Counting the vibrational levels of ²⁰⁰Hg–²⁰²Hg

Let ρ = r/(4 Å) > 0 be the scaled separation in ²⁰⁰Hg–²⁰²Hg, and u = 1/ρ. Without rotation, in cm⁻¹,

H = −B d²/dρ² + V, B = 0.01048, V = −642u⁶ + 248u⁸ + 131u¹⁰.

B belongs to the reduced mass 100.5 daltons. V was fitted to counterpoise-corrected CCSD(T) energies in a diffuse triple-zeta basis from 3.2 to 9.7 Å (rms error 5% of the depth), so its coefficients are not the true long-range constants. The rounded numbers define H, whose continuum starts at 0.

Bound the number N of negative eigenvalues, and the scattering length of this model. All claims are about this model, not about experiment.

Bounds on the scattering length, and figures marked "at least" or "at most", are rounded outwards (lower ones down, upper ones up).

The substitution ψ(ρ) = ρφ(u) turns ⟨H⟩/B into ∫(φ′² + qφ²)du, where bound states have φ(0) = 0, and

q = V/(Bu⁴) ≈ −61260u² + 23660u⁴ + 12500u⁶.

The long tail is now a finite well, since q ≥ 0 beyond u ≈ 1.20875. Bargmann's bound is the integral of u|q| over that well, about 32693.47 − 12301.56 − 7120.57 = 13271.34, so N ≤ 13271.

The curve Au¹⁰ − Cu⁶ is solvable at zero energy, by u·exp(−√(A/B)u⁴/4) times Laguerre polynomials, and gains a level each time C/√(AB) passes 5, 13, 21, …. It lies under V for A = 130 and C = 642, as 248u² + u⁴ ≥ 0. Then C/√(AB) = 550.03, so N ≤ 69.

By Sturm's oscillation theorem, N is the number of nodes of the solution of φ″ = qφ that decays into the repulsive wall; it need not vanish at u = 0. Enclose q between staircases and integrate from a point beyond which q ≥ 0. The higher staircase, started with φ = 0, raises H and can only lose nodes. The lower one, started with φ′ = 0, can only gain them. On 8 steps of 0.16, with the phase 0.16√(−q) of each step in units of π:

u | q at most | phase | nodes so far | q at least | phase | nodes so far
1.28 to 1.12 | 18200 | – | 0 | −15000 | 6.24 | 6
1.12 to 0.96 | −14900 | 6.22 | 6 | −26600 | 8.31 | 14
0.96 to 0.8 | −26200 | 8.24 | 14 | −27500 | 8.45 | 23
0.8 to 0.64 | −20200 | 7.24 | 21 | −26300 | 8.26 | 31
0.64 to 0.48 | −12700 | 5.74 | 27 | −20300 | 7.26 | 38
0.48 to 0.32 | −6000 | 3.94 | 31 | −12800 | 5.76 | 44
0.32 to 0.16 | −1500 | 1.97 | 33 | −6100 | 3.98 | 48
0.16 to 0 | 0 | – | 34 | −1600 | 2.04 | 50

These staircases give 34 ≤ N ≤ 50. Once the two counts agree, no level crosses zero between the staircases, and the scattering length −4φ′(0)/φ(0) Å lies between theirs. Starting from u = 1.3:

steps | N | scattering length (Å) | time
16 | 37 to 45 | no bound | 20 ms
64 | 40 to 42 | no bound | 90 ms
256 | 41 to 42 | no bound | 10 ms
1024 | 41 | [−299, −23] | 70 ms
4096 | 41 | [−90, −52] | 300 ms
16384 | 41 | [−72.6, −63.4] | 1.0 s
65536 | 41 | [−69.0, −66.6] | 4.0 s

So ²⁰⁰Hg–²⁰²Hg has exactly 41 vibrational levels in this model. Bargmann's integral is 324 times that, and the solvable curve has 28 too many. The semiclassical count, the integer part of ∫√(−q)du/π + 3/8 = 41.905, is right. Gribakin and Flambaum's estimate of the length is 30.0795(1 − tan 41.4048581π) = −67.54 Å, which is not excluded. Some other isotopes, with 65536 steps:

pair | B | semiclassical | N | scattering length (Å)
¹⁹⁹Hg₂ | 0.01059 | 41.69 | 41 | [9.61, 9.90]
²⁰⁰Hg₂ | 0.01054 | 41.79 | 41 | [−8.15, −7.63]
²⁰²Hg–¹⁹⁹Hg | 0.01051 | 41.85 | 41 | [−27.53, −26.61]
²⁰²Hg₂ | 0.01043 | 42.00 | 42 | [1777, 2818]

Gaps and ratios use the printed bounds unless stated. Intermediate decimals and uncertified values are each rounded from full precision.